Bounds on the spin states of ions of spin 1/2 and 3/2 joined by a ligand at 120°

The cluster has six orbitals and eight electrons, with model parameters in eV:
- ion A: orbital d₁ at ε = −1; U = 4
- ligand L: orbitals x and y at ε = −6; U = 3, J = 0.6
- ion B: orbitals d₁, d₂ and d₃ at ε = −6.6; U = 4, J = 0.6
Each atom has Σ εᵢnᵢ + U Σ nᵢ↑nᵢ↓, plus Kanamori's (U − 5J/2)nᵢnⱼ − 2J Sᵢ·Sⱼ + J(c†ᵢ↑c†ᵢ↓cⱼ↓cⱼ↑ + h.c.) for each pair of its orbitals. The hopping −t Σσ (c†ᵢσ cⱼσ + h.c.) has t = 1.04 for A(d₁)–L(x); t = −1.04 for B(d₁)–L(x); t = 0.6 for A(d₁)–L(y) and B(d₁)–L(y).

E(S) is this finite model's lowest energy with total spin S, measured from −26.2 eV, the rounded minimum without hopping. Which spin is lowest, and how much of the Hilbert space does a proof need?

Bounds are rounded outwards (lower ones down, upper ones up, after a tiny safety margin that can shift even round values). Unless stated otherwise, differences and percentages come from the printed numbers.

Write n(s) for an atom with n electrons and spin s. The atomic multiplets used below are
- A: 0(0) at 0; 1(1/2) at −1; 2(0) at 2
- L: 2(1) at −10.8; 2(0) at −9.6 and −8.4; 3(1/2) at −12; 4(0) at −12
- B: 2(1) at −11; 3(3/2) at −13.2; 3(1/2) at −11.4; 4(1) at −10.2; 4(0) at −9

Sort the states of spin S into classes by the multiplet on each atom. If a state's parts have lengths xₖ, then ⟨H⟩ ≥ Σ fₖxₖ² − 2Σ τₖₗxₖxₗ, where fₖ is class k's atomic energy and τₖₗ, for l < k, is the norm of the hopping between two classes. So this comparison matrix's lowest eigenvalue bounds E(S) from below. H also conserves the parity of the electron count in each of {A(d₁), L(x), L(y), B(d₁)}, B(d₂) and B(d₃), so each parity sector can have its own matrix, and E(S) is at least the least of their bounds. Numerically a lowest state lies in (even, odd, odd) for S = 1 and 2. There the matrix has 12 classes for S = 1 and four classes for S = 2.

class | A L B | f | τ to earlier rows, S = 1 | τ to earlier rows, S = 2 | x² at the bound, S = 1 | true weight
1 | 1(1/2) 4(0) 3(3/2) | 0 | – | – | 0.594 | 0.788
2 | 1(1/2) 4(0) 3(1/2) | 1.8 | – | no such state | 0.058 | 0.0001
3 | 1(1/2) 3(1/2) 4(1) | 3 | 1.20 to 1, 1.20 to 2 | 1.20 to 1 | 0.185 | 0.101
4 | 2(0) 3(1/2) 3(3/2) | 3 | 1.20 to 1 | 1.20 to 1 | 0.096 | 0.098
5 | 0(0) 4(0) 4(1) | 4 | 1.70 to 3 | no such state | 0.020 | 0.003
6 | 1(1/2) 3(1/2) 4(0) | 4.2 | 1.20 to 2 | no such state | 0.003 | <10⁻⁵
7 | 2(0) 3(1/2) 3(1/2) | 4.8 | 1.20 to 2 | no such state | 0.011 | 0.0003
8 | 2(0) 4(0) 2(1) | 5.2 | 1.39 to 4, 0.980 to 7 | no such state | 0.007 | 0.002
9 | 2(0) 2(1) 4(1) | 7.2 | 1.20 to 3, 0.693 to 4, 0.980 to 7 | 1.20 to 3, 1.20 to 4 | 0.010 | 0.002
10 | 2(0) 2(0) 4(1) | 8.4 | 1.20 to 3, 0.980 to 4, 0.693 to 7 | no such state | 0.009 | 0.005
11 | 2(0) 2(1) 4(0) | 8.4 | 1.20 to 6, 1.20 to 7 | no such state | 0.0004 | <10⁻⁵
12 | 2(0) 2(0) 4(1) | 9.6 | 1.20 to 3, 0.980 to 4, 0.693 to 7 | no such state | 0.007 | 0.001

With their entries unrounded, the matrices' lowest eigenvalues are at least −1.152 and −0.831. Next, keep all states below a cut in f. Alone they give an upper bound. Keeping their coupling to the rest, whose own block is replaced by floors from its comparison matrix, gives a lower bound. For S = 1 the cuts keep 1, 6, 49 and 86 of 105 states. The last row is a verified diagonalization, and the others took 0.2 s in all.

method | E(1) | E(2)
classes by charge alone | ≥ −1.424 | ≥ −0.845
classes by multiplet | ≥ −1.379 | ≥ −0.845
classes by multiplet and parity | ≥ −1.152 | ≥ −0.831
cut at 1 eV | [−1.152, 0.001] | [−0.831, 0.001]
cut at 3 eV | [−1.152, 0.001] | [−0.831, 0.001]
cut at 6 eV | [−0.852, −0.783] | [−0.815, −0.765]
cut at 10 eV | [−0.852, −0.851] | [−0.815, −0.814]
all states | [−0.8512, −0.8511] | [−0.8148, −0.8147]

For S = 1 the multiplet bound in the sector shown misses the last row's upper end by 0.3009 eV, or 35% of |E(1)|, which measures the gain from hopping. Making the true state's couplings between classes all negative accounts for 0.1% of the unrounded slack; that part is interference around loops of classes. The ground state is a triplet, as the same diagonalization puts the spins not shown at or above 0.45 eV, and the quintet is 36.3 to 36.5 meV higher. Given its upper bound, the rows down to classes by charge alone already exclude the other spin shown.

With every hopping scaled, the bound by multiplet and parity and a numerical eigenvector give these brackets.

factor | E(1) | E(2) | width/|E(1)|
0.25 | [−0.0611, −0.0594] | [−0.05939, −0.05926] | 2.9%
0.5 | [−0.256, −0.231] | [−0.2301, −0.2284] | 11%
1.5 | [−2.638, −1.735] | [−1.655, −1.608] | 52%
2 | [−4.390, −2.799] | [−2.605, −2.518] | 57%